Concavity in a coupling for hard-core bosons on a cube

The bonds ⟨ij⟩ are 1–2, 1–4, 1–5, 2–3, 2–6, 3–4, 3–7, 4–8, 5–6, 5–8, 6–7, 7–8. N bosons, at most one to a site, have H = Σ [V nᵢnⱼ − t(bᵢ†bⱼ + bⱼ†bᵢ)]. Bound the lowest eigenvalue E(V) over the whole range given, and at its midpoint the ground-state mean O of dH/dV, which is Σ nᵢnⱼ.
  (a) N = 4; t = 1; −1 ≤ V ≤ 3
  (b) N = 4; t = 2; 2 ≤ V ≤ 4
  (c) N = 4; t = 3; −2 ≤ V ≤ 4
  (d) N = 4; t = 1; 0 ≤ V ≤ 4

Bounds are rounded outwards (lower ones down, upper ones up). Percentages come from the rounded numbers as printed.

(a) No off-diagonal element is positive, so by Perron–Frobenius some ground state is nonnegative and has every symmetry. Up to the site permutations (1 2 3 7 8 5)(4 6), (1 3)(5 7) and (1 6)(4 7), the amplitudes (with their weights) are ψ₁ on 11110000 (6), ψ₂ on 11101000 (24), ψ₃ on 11100100 (8), ψ₄ on 11100001 (24), ψ₅ on 11000011 (6), ψ₆ on 10100101 (2). The weight w counts the configurations that share an amplitude. H is symmetric for the squared norm Σ wψ², and ⟨H⟩ = Σ wψ(Hψ)/Σ wψ². On the amplitudes, H acts as
  (Hψ)₁ = 4Vψ₁ − 4ψ₄
  (Hψ)₂ = 3Vψ₂ − 2ψ₃ − 4ψ₄
  (Hψ)₃ = −6ψ₂ + 3Vψ₃
  (Hψ)₄ = −ψ₁ − 4ψ₂ + 2Vψ₄ − 2ψ₅ − ψ₆
  (Hψ)₅ = −8ψ₄ + 2Vψ₅
  (Hψ)₆ = −12ψ₄

For any positive ψ, the lowest level is a weighted average of the entry-by-entry ratios Hψ/ψ, as the overlap of ψ with that nonnegative ground state shows. So the least ratio is a lower bound (Barta). Barta's bound at the two ends:
  at V = −1, ψ = (34, 40, 37, 47, 50, 60) gives Hψ = (−324, −382, −351, −448, −476, −564) and E ≥ −9.55
  at V = 3, ψ = (3, 4, 3, 10, 10, 47) gives Hψ = (−4, −10, 3, −26, −20, −120) and E ≥ −13/5 = −2.6
A minimum of linear functions is concave, so in between E lies above the chord through these bounds: E ≥ −7.8125 + 1.7375V.

The trial state (2, 3, 2, 5, 5, 11) gives
  E ≤ [−240 − 1728 − 288 − 4200 − 1200 − 1320 + (96 + 648 + 96 + 1200 + 300)V]/(24 + 216 + 32 + 600 + 150 + 242) = (−8976 + 2340V)/1264,
so −6.075 ≤ E(1) ≤ −5.25. The midpoint's ground state is a trial state at both ends, so E(midpoint ± s) ≤ E(midpoint) ± sO. Thus (−2.6 + 5.25)/2 ≤ O ≤ (−5.25 + 9.55)/2, or 1.325 ≤ O ≤ 2.150. Numerically (uncertified) E(1) ≈ −5.263 and O ≈ 1.832, so the range is 45% of |O|.

(b) Now
  (Hψ)₁ = 4Vψ₁ − 8ψ₄
  (Hψ)₂ = 3Vψ₂ − 4ψ₃ − 8ψ₄
  (Hψ)₃ = −12ψ₂ + 3Vψ₃
  (Hψ)₄ = −2ψ₁ − 8ψ₂ + 2Vψ₄ − 4ψ₅ − 2ψ₆
  (Hψ)₅ = −16ψ₄ + 2Vψ₅
  (Hψ)₆ = −24ψ₄

Barta's bound at the two ends:
  at V = 2, ψ = (9, 12, 9, 20, 22, 45) gives Hψ = (−88, −124, −90, −212, −232, −480) and E ≥ −32/3 ≥ −10.67
  at V = 4, ψ = (7, 9, 6, 18, 19, 58) gives Hψ = (−32, −60, −36, −134, −136, −432) and E ≥ −216/29 ≥ −7.45
The chord gives E ≥ −13.89 + 1.61V.

The trial state (2, 3, 2, 5, 5, 14) gives
  E ≤ [−480 − 3456 − 576 − 9120 − 2400 − 3360 + (96 + 648 + 96 + 1200 + 300)V]/(24 + 216 + 32 + 600 + 150 + 392) = (−19392 + 2340V)/1414,
so −9.060 ≤ E(3) ≤ −8.74. The ends then give (−7.45 + 8.74) ≤ O ≤ (−8.74 + 10.67), or 1.290 ≤ O ≤ 1.930. Numerically E(3) ≈ −8.794 and O ≈ 1.629, so the range is 39% of |O|.

(c) Now
  (Hψ)₁ = 4Vψ₁ − 12ψ₄
  (Hψ)₂ = 3Vψ₂ − 6ψ₃ − 12ψ₄
  (Hψ)₃ = −18ψ₂ + 3Vψ₃
  (Hψ)₄ = −3ψ₁ − 12ψ₂ + 2Vψ₄ − 6ψ₅ − 3ψ₆
  (Hψ)₅ = −24ψ₄ + 2Vψ₅
  (Hψ)₆ = −36ψ₄

Barta's bound at the two ends:
  at V = −2, ψ = (24, 29, 26, 36, 39, 50) gives Hψ = (−624, −762, −678, −948, −1020, −1296) and E ≥ −79/3 ≥ −26.34
  at V = 4, ψ = (8, 11, 8, 20, 22, 51) gives Hψ = (−112, −156, −102, −281, −304, −720) and E ≥ −156/11 ≥ −14.19
The chord gives E ≥ −22.29 + 2.025V.

The trial state (3, 4, 3, 6, 7, 11) gives
  E ≤ [−1296 − 8640 − 1728 − 19008 − 6048 − 4752 + (216 + 1152 + 216 + 1728 + 588)V]/(54 + 384 + 72 + 864 + 294 + 242) = (−41472 + 3900V)/1910,
so −20.265 ≤ E(1) ≤ −19.67. The ends then give (−14.19 + 19.67)/3 ≤ O ≤ (−19.67 + 26.34)/3, or 1.826 ≤ O ≤ 2.224. Numerically E(1) ≈ −19.683 and O ≈ 2.052, so the range is 19% of |O|.

(d) Now
  (Hψ)₁ = 4Vψ₁ − 4ψ₄
  (Hψ)₂ = 3Vψ₂ − 2ψ₃ − 4ψ₄
  (Hψ)₃ = −6ψ₂ + 3Vψ₃
  (Hψ)₄ = −ψ₁ − 4ψ₂ + 2Vψ₄ − 2ψ₅ − ψ₆
  (Hψ)₅ = −8ψ₄ + 2Vψ₅
  (Hψ)₆ = −12ψ₄

Barta's bound at the two ends:
  at V = 0, ψ = (16, 20, 17, 28, 31, 46) gives Hψ = (−112, −146, −120, −204, −224, −336) and E ≥ −168/23 ≥ −7.31
  at V = 4, ψ = (2, 2, 1, 6, 5, 39) gives Hψ = (8, −2, 0, −11, −8, −72) and E ≥ −24/13 ≥ −1.85
The chord gives E ≥ −7.31 + 1.365V.

The trial state (1, 2, 1, 4, 4, 13) gives
  E ≤ [−96 − 864 − 96 − 2880 − 768 − 1248 + (24 + 288 + 24 + 768 + 192)V]/(6 + 96 + 8 + 384 + 96 + 338) = (−5952 + 1296V)/928,
so −4.580 ≤ E(2) ≤ −3.62. The ends then give (−1.85 + 3.62)/2 ≤ O ≤ (−3.62 + 7.31)/2, or 0.885 ≤ O ≤ 1.845. Numerically E(2) ≈ −3.640 and O ≈ 1.393, so the range is 69% of |O|.